Lower bounds from smaller clusters, for charges (−3, −3, +3, +4) of masses (5, 5, 2, 1) in a plane

Four point charges move in a continuous plane, with H = Σ pᵢ²/2mᵢ + Σᵢ<ⱼ qᵢqⱼ/rᵢⱼ and ħ = 1. Particles 1 to 4 have charges −3, −3, +3, +4 and masses 5, 5, 2, 1. E is the bottom of the spectrum, at zero total momentum, with identical particles symmetric in space. Labels such as 13 name groups of particles. Bound E by splitting H.

Bounds are rounded outwards (lower ones down, upper ones up). Gaps, and percentages of them, come from the printed numbers.

If H is split into pieces, E is at least the sum of their ground energies. An attraction −g/r with kinetic energy νk²/2, where the momentum k is conjugate to the separation, has the ground energy −2g²/ν. An isolated pair has ν = 1/mᵢ + 1/mⱼ:
attracting pairs | g | ν | energy alone
13, 23 | 9 | 0.7 | −231.4
14, 24 | 12 | 1.2 | −240

Drop the repulsions (12, 34) and divide each particle's kinetic energy equally among its attractions. Rounded down, the pairs get ν₁₃ = ν₂₃ = 0.35; ν₁₄ = ν₂₄ = 0.6, so E ≥ −2[2 × 81/0.35 + 2 × 144/0.6] ≥ −1885.8. Better, particle 1 gives 0.79 to 13 and 0.21 to 14; 2 gives 0.79 to 23 and 0.21 to 24; 3 gives 0.5 to 13 and 0.5 to 23; 4 gives 0.5 to 14 and 0.5 to 24. Then ν₁₃ = ν₂₃ = 0.408; ν₁₄ = ν₂₄ = 0.542, and E ≥ −2[2 × 81/0.408 + 2 × 144/0.542] ≥ −1856.9.

At zero total momentum p₁ can be eliminated, and any combination Σcₙpₙ with cⱼ − cᵢ = 1 (and c₁ = 0) is conjugate to the separation of i and j. A semidefinite program picks
k₁₃ = 0.465p₂ + p₃ + 0.29p₄, ν₁₃ = 0.506
k₁₄ = 0.337p₂ + 0.211p₃ + p₄, ν₁₄ = 0.793
k₂₃ = −0.465p₂ + 0.535p₃ − 0.175p₄, ν₂₃ = 0.506
k₂₄ = −0.337p₂ − 0.127p₃ + 0.663p₄, ν₂₄ = 0.793
To three decimals, Σνk² is 0.399p₂² + 0.699p₃² + 1.2p₄² + 0.399p₂·p₃ + 0.399p₂·p₄ + 0.4p₃·p₄, and twice the kinetic energy is 0.4p₂² + 0.7p₃² + 1.2p₄² + 0.4p₂·p₃ + 0.4p₂·p₄ + 0.4p₃·p₄. Unrounded, the latter minus the former is positive semidefinite. So E ≥ −2[2 × 81/0.506 + 2 × 144/0.793] ≥ −1366.7.

A triple can also keep part of a repulsion. Each takes a positive part of the kinetic form, which fixes its three ν (rounded here, with their shares of the isolated values; the rest of each is spent in triples that lack that pair). Its energy is at least inf (hφ)/φ for its Hamiltonian h and any φ > 0 (Barta). Here log φ is a polynomial of 255 terms in compactified distances, and Bernstein expansions verify the infimum. With optimized shares:
134 (and likewise 234): potential −4.41/r₁₃ − 5.52/r₁₄ + 6/r₃₄, with ν₁₃ = 0.2808 (40%), ν₁₄ = 0.4082 (34%), ν₃₄ = 0.1580 (11%). Its pair 14 alone would have −149.3, and the triple is above −151.68.
123: potential −4.59/r₁₃ − 4.59/r₂₃ + 4.32/r₁₂, with ν₁₃ = 0.3707 (53%), ν₂₃ = 0.3707 (53%), ν₁₂ = 0.0354 (8.9%). Its pair 13 alone would have −113.7, and the triple is above −148.50.
124: potential −6.48/r₁₄ − 6.48/r₂₄ + 4.68/r₁₂, with ν₁₄ = 0.6903 (58%), ν₂₄ = 0.6903 (58%), ν₁₂ = 0.0416 (10%). Its pair 14 alone would have −121.7, and the triple is above −187.75.
So E ≥ −2 × 151.68 − 148.50 − 187.75 ≥ −639.7.

From above, 200 correlated Gaussians give E ≤ −527.8, in ball arithmetic. Relative to that energy:
pieces | E ≥ | gap | seconds
pairs, equal shares | −1885.8 | 257% | –
pairs, tuned shares | −1856.9 | 252% | –
pairs, mixed momenta | −1366.7 | 159% | 0.03
triples | −639.7 | 21% | 200
Thus −639.7 ≤ E ≤ −527.8, from the row for triples. Triples close 87% of the gap that pairs leave.

The rest is uncertified. The triples' own trial energies add up to −632.7, so up to about 6.3% of their gap comes from bounding them, and the rest from the splitting. With the repulsions dropped, the best triples would give about −1290. In the Gaussian state the repulsion is 200 (12) and 236 (34), or 52% of the pairs' gap of 838.9. Each triple's mean in that state exceeds its bound. The last column is the loss, relative to |E|, of the best splitting without that triple and its copies.
triple | mean | excess, over all copies | loss without it
134 (×2) | −115.98 | 71.40 | 46%
123 | −131.87 | 16.63 | 11%
124 | −164.02 | 23.73 | 19%

The relaxations' optimal ⟨1/r⟩, beside the Gaussian state's:
pairs | coupling | pairs' optimum | triples' optimum | Gaussians
12 | +9 | dropped | 20 | 22.2
13, 23 | −9 | 71.1 | 41 | 38.8
14, 24 | −12 | 60.5 | 36 | 33.1
34 | +12 | dropped | 14 | 19.7